Bose–Hubbard model on the plane of coupled ladders at filling 1

Each site of the infinite plane of coupled ladders (a square lattice whose horizontal bonds are, column by column, rungs and links) holds any number of bosons, n = b†b. A site has 2 leg bonds, 1 rung bond and 1 link bond.
H = −Σ_leg K_ij − 2 Σ_rung K_ij − 0.1 Σ_link K_ij + Σ u_i, with K_ij = b_i†b_j + h.c. and u = (3/2)n(n − 1).
Bound e, the lowest energy per site at mean density ⟨n⟩ = 1.

Bounds and percentage ranges are rounded outwards (lower ends down, upper ends up). Gaps and other percentages come from the printed numbers.

Anderson's bound writes H as a sum of overlapping cluster Hamiltonians h, each at least its lowest level. A chemical potential handles the density: replacing u by v = u + 1.4n shifts e by 1.4. Each h conserves N = Σ n, so small N can be diagonalized (levels at or near the minimum are rounded down, to certified floors). For the tail of large N, h is bounded by a sum of one-site floors, since ±K_ij ≤ n_i + n_j.
A leg bond has h = −K₁₂ + (10/41)(v₁ + v₂). On |1, 1⟩, |2, 0⟩ (symmetrized) it is [28/41, −2; −2, 58/41]. For N = 0…4 the lowest levels are 0, −0.659, −0.9845, −0.961, −0.585. For whole n the floor is (15/41)n² − (42/41)n ≥ 0.7n − 407/205 on each end, so h ≥ 0.7N − 814/205, which is at least −0.4708 from N = 5 on.
A rung bond has 2 times the h of a leg bond.
A link bond has 0.1 times the h of a leg bond.
So e ≥ −1.4 − 0.9845 + 1/2 × (−1.969) + 1/2 × (−0.0985) ≥ −3.419.

Trial states bound e from above. The best Gutzwiller product of one-site states that was found has probabilities P(0), P(1), … ≈ 0.283, 0.474, 0.205, 0.035, 0.003, <0.001, … with |⟨b⟩| = 0.97. From its unrounded amplitudes, on-site energy 0.983 and hopping −3.895 give e ≤ −2.912. Products of clusters of 2 sites, holding all the rung bonds, give −2.949. Those of 4 sites, holding 1/2 of the leg bonds and all the rung bonds, give −2.968.

In the table, a cluster's bonds first have equal weights within a class, each with its share of its ends. Then each u, n and bond gets its own weight. The chemical potential is optimized for every entry. Sectors up to the listed N are certified one by one, on symmetric states, which hold the lowest level by Perron–Frobenius. A star is all the bonds at one site. Gaps from the reweighted bounds to −2.968 are relative to T = 3.89, the size of the hopping energy in the cluster product.
clusters | sites | N ≤ | states in the largest sector | e ≥ (equal) | e ≥ (reweighted) | gap | seconds
bonds | 2, 2, 2 | 24 | 13 | −3.419 | −3.419 | 12% | 0.3
4-rings | 4, 4 | 10 | 76 | −3.188 | −3.159 | 4.9% | 0.2
stars | 5 | 26 | 14665 | −3.123 | −3.117 | 3.8% | 17
two 4-rings on one bond | 6, 6, 6 | 15 | 7752 | −3.124 | −3.082 | 2.9% | 8

For the two 4-rings on one bond, leaving the weights of n, of u or of the bonds unoptimized gives −3.101, −3.118 or −3.121. With all weights free, also making equivalent sites agree on every P(n) up to n = 4 adds nothing visible. Thus −3.082 ≤ e ≤ −2.968, and the Gutzwiller bound is too high by 1.4% to 4.4% of T.

With the hopping scaled by s, using reweighted 4-rings:
s | e ≥ | Gutzwiller e ≤ | its largest |⟨b⟩|
1/4 | −0.377 | −0.217 | 0.81
1/2 | −1.226 | −1.026 | 0.93
3/4 | −2.177 | −1.949 | 0.96
5/4 | −4.155 | −3.893 | 0.98
3/2 | −5.159 | −4.886 | 0.99
2 | −7.181 | −6.891 | 0.99
As e is concave in s, the true hopping energy at s = 1 is at least (−7.181 + 2.968)/1 = −4.213 and at most (−2.968 + 1.226)/0.5 = −3.484.